Periodic minorants for the fluxonium potential 0.5φ² − cos φ + 0.5 cos 2φ

A Josephson junction shunted by an inductor, at zero flux, has H = 4n² + V in units of its charging energy, with V = 0.5φ² − cos φ + 0.5 cos 2φ. Here n = −i d/dφ, and φ runs over the whole line. Bound the two lowest levels, E₀ and E₁.

Bounds, including those on π² and E₁ − E₀, are rounded outwards (lower ones down, upper ones up). Gaps come from the printed numbers.

Replacing the cosines by −1.5 leaves an oscillator of frequency √8, so E₀ ≥ −0.09 and E₁ ≥ 2.74. To do better, take a whole number M, put z = cos(φ/M), and keep the first J of the positive terms in φ² = M²[2(1 − z) + (1/3)(1 − z)² + (4/45)(1 − z)³ + …], for |φ| ≤ πM. Neumann cuts at ±πM only lower the levels, so in each parity the lesser of the inner level and the least V outside is a lower bound. With M = 2, V > 18.1 outside, as π² > 9.8, and J = 1 gives V ≥ 4z⁴ − 6z² − 4z + 5.5 inside. The inner problem's lowest even and odd states ψ have the sign of a factor G, so μₜ = ∫zᵗGψ dφ are moments of a positive measure (Handy and Bessis). Write (H − E)Gh(z) = GR, with primes for d/dz. Then ∫GRψ dφ = 0 is their recursion.
For E₀, with G = 1 and μ₀ = 1:
  R = (z² − 1)h″ + zh′ + (4z⁴ − 6z² − 4z + 5.5 − E)h
  4μₜ₊₄ − 6μₜ₊₂ − 4μₜ₊₁ + [0.5(2t² + 11) − E]μₜ − t(t − 1)μₜ₋₂ = 0
  μ₄ = −1.375 + 0.25E + μ₁ + 1.5μ₂
  μ₅ = −1.625μ₁ + 0.25Eμ₁ + μ₂ + 1.5μ₃
  μ₆ = (−25 + 6E + 24μ₁ − 2μ₂ + 4Eμ₂ + 16μ₃)/16
At E = 0.7,
  h = −z⁴ + 10z³ + 30z² + 24z + 13
  h′ = −4z³ + 30z² + 60z + 24
  h″ = −12z² + 60z + 60
  R = −4z⁸ + 40z⁷ + 126z⁶ + 40z⁵ − 188.8z⁴ − 126z³ + 102z² + 27.2z + 2.4
R is positive for −1 < z < 1, with minimum 0.28 at z ≈ 0.851. As h > 0 too, the local energy E + R/h exceeds E, and E₀ > 0.7 (Barta).
For E₁, with G = sin(φ/4) and μ₀ = 1:
  R = (z² − 1)h″ + (2z + 1)h′ + (4z⁴ − 6z² − 4z + 5.75 − E)h
  4μₜ₊₄ − 6μₜ₊₂ − 4μₜ₊₁ + [0.25(4t² + 4t + 23) − E]μₜ + tμₜ₋₁ − t(t − 1)μₜ₋₂ = 0
  μ₄ = (−23 + 4E + 16μ₁ + 24μ₂)/16
  μ₅ = (−4 − 31μ₁ + 4Eμ₁ + 16μ₂ + 24μ₃)/16
  μ₆ = (−53 + 12E + 32μ₁ − 22μ₂ + 8Eμ₂ + 32μ₃)/32
At E = 3.8,
  h = z⁴ + 10z³ + 18z² + 17z + 9.85
  h′ = 4z³ + 30z² + 36z + 17
  h″ = 12z² + 60z + 36
  R = 4z⁸ + 40z⁷ + 66z⁶ + 4z⁵ − 86.65z⁴ − 30.5z³ + 34z² + 3.75z + 0.2075
R is positive for −1 < z < 1, with minimum 0.11 at z ≈ −0.0522. Also h > 0, so E₁ > 3.8.

The table has the best bounds found for other M and J too, each with an exactly checked h. Diagonalization guides the choice of M, E and the highest moment, and the times leave out the lower orders run first. The gap is from E₀'s lower bound to its best upper bound, which is given below, relative to E₁ − E₀ ≈ 3.30.

M | J | highest moment in either parity | E₀ ≥ | E₁ ≥ | gap | seconds
2 | 1 | 16 | 0.881 | 3.97 | 0.014 | 0.3
2 | 2 | 16 | 0.9198 | 4.169 | 0.0024 | 0.3
3 | 1 | 20 | 0.907 | 4.12 | 0.0063 | 0.4
3 | 3 | 24 | 0.92759 | 4.2272 | 7.5×10⁻⁵ | 0.7
4 | 4 | 32 | 0.9278302 | 4.229424 | 1.8×10⁻⁶ | 1
5 | 8 | 40 | 0.927835964 | 4.22949233 | 2.1×10⁻⁸ | 3

For M = 3 and J = 3 the potential is 16z⁶ − 24z⁴ − 4.4z³ + 11.7z² − 10.2z + 10.4. Moments up to z⁸, z¹², z¹⁶, z²⁰ and z²⁴ give E₀ ≥ 0.62, 0.843, 0.9267, 0.92755 and 0.92759.

From above, a Gaussian of variance v, and φ times it, have the energies
  1/v + 0.5v − exp(−0.5v) + 0.5 exp(−2v)
  3/v + 1.5v − (1 − v) exp(−0.5v) + 0.5(1 − 4v) exp(−2v)

oscillator states of each parity | v | E₀ ≤ | E₁ ≤
1 | 1.4 | 0.949 | 4.302
4 | 1 | 0.92794 | 4.22975
12 | 0.7 | 0.927836034 | 4.22949274
45 | 0.6 | 0.927836034 | 4.22949274

So the best bounds put the transition energy E₁ − E₀ in [3.301656296, 3.301656776].